Inner projections for two charged anyons with statistics parameter 2/5 in a trap

Two anyons in a plane gain the phase exp(iπα), α = 2/5, on exchange, and their wavefunction vanishes at contact. They have H = ½(p₁² + p₂² + r₁² + r₂²) + V in oscillator units, with V = 2/r at distance r. E is the lowest level with relative angular momentum −2 + α and an unexcited centre of mass.

Bounds are rounded outwards (lower ones down, upper ones up). Gaps come from the printed numbers.

Write the state as f(r) times the free r^(8/5) exp(−r²/4). On f, H = 18/5 + K + V, and means ⟨…⟩ have the weight r^(21/5) exp(−r²/2). Here Krᵏ = k rᵏ − k(k + 16/5) rᵏ⁻², so Kr = −(21/5)/r + r and Kr² = −52/5 + 2r². Its levels are 0, 2, 4, … ⟨Krᵏ⟩ = 0 and ⟨r⟩ = μ = √2 Γ(31/10)/Γ(13/5) ≈ 2.173930 give ⟨r⁻¹⟩ = (5/21)μ, ⟨r²⟩ = 26/5, ⟨r³⟩ = (31/5)μ, ⟨r⁴⟩ = 936/25 and ⟨r⁵⟩ = (1271/25)μ.

Schwarz's inequality gives V ≥ |g⟩⟨g|/⟨g²/V⟩ for any g. Choosing g = (K − ε)f makes this weaker repulsion solvable: it lifts as many of K's levels above ε as the quadratic form G = ⟨fg⟩ + ⟨g²/V⟩ has negative directions. Try f = 1 + (10/21)r, with Kf = −2/r + (10/21)r and 1/V = r/2:
⟨f²⟩ = ⟨1 + (20/21)r + (100/441)r²⟩ = 1 + (20/21)μ + 520/441 = 961/441 + (20/21)μ
⟨f Kf⟩ = ⟨−2/r − 20/21 + (10/21)r + (100/441)r²⟩ = −(10/21)μ − 20/21 + (10/21)μ + 520/441 = 100/441
⟨rf²⟩ = ⟨r + (20/21)r² + (100/441)r³⟩ = μ + 104/21 + (620/441)μ = 104/21 + (1061/441)μ
⟨rf Kf⟩ = ⟨−2 − (20/21)r + (10/21)r² + (100/441)r³⟩ = −2 − (20/21)μ + 52/21 + (620/441)μ = 10/21 + (200/441)μ
⟨r(Kf)²⟩ = ⟨4/r − (40/21)r + (100/441)r³⟩ = (20/21)μ − (40/21)μ + (620/441)μ = (200/441)μ.
So G ≈ 0.71971 − 5.7116ε + 5.0913ε², negative from 0.145 to 0.977. Hence E − 18/5 ≥ 0.977. This f has the exact cusp, so (K + V)f = 20/21 + (10/21)r, with mean 0.97719 and variance 1.35×10⁻⁵. Temple's bound with the free level 2 is 0.977.

At ε = 0.977, one level must be lifted:
f = 1 + 0.47r − 0.0012r²
g = −1.974/r − 0.96452 + 0.01081r − 0.0012276r²
⟨fg⟩ ≈ ⟨−1.974/r − 1.8923 − 0.4401456r + 0.005010524r² − 0.000589944r³ + 1.473120×10⁻⁶r⁴⟩ ≈ −3.85273
⟨g²/V⟩ ≈ ⟨1.948338/r + 1.903962 + 0.4438105r − 0.008003179r² + 0.001242473r³ − 0.00001327036r⁴ + 7.535009×10⁻⁷r⁵⟩ ≈ 3.85196.
G ≈ −0.00077 < 0, so E − 18/5 ≥ 0.977. Bazley's projection on 1, 2, 4, 8 and 16 of K's eigenfunctions gives 0.919, 0.962, 0.9734, 0.97625 and 0.97696.

Building f from the first n of 1, r, r², …, with Rayleigh–Ritz in the same, encloses E − 18/5. Gaps are relative to V's shift of this level, about 0.977.
n | lower | upper | gap | time
2 | 0.9771854 | 0.9771884 | 0.00031% | 7 ms
3 | 0.977187661 | 0.977187713 | 5.3×10⁻⁶% | 10 ms
So 4.577187661 ≤ E ≤ 4.577187713.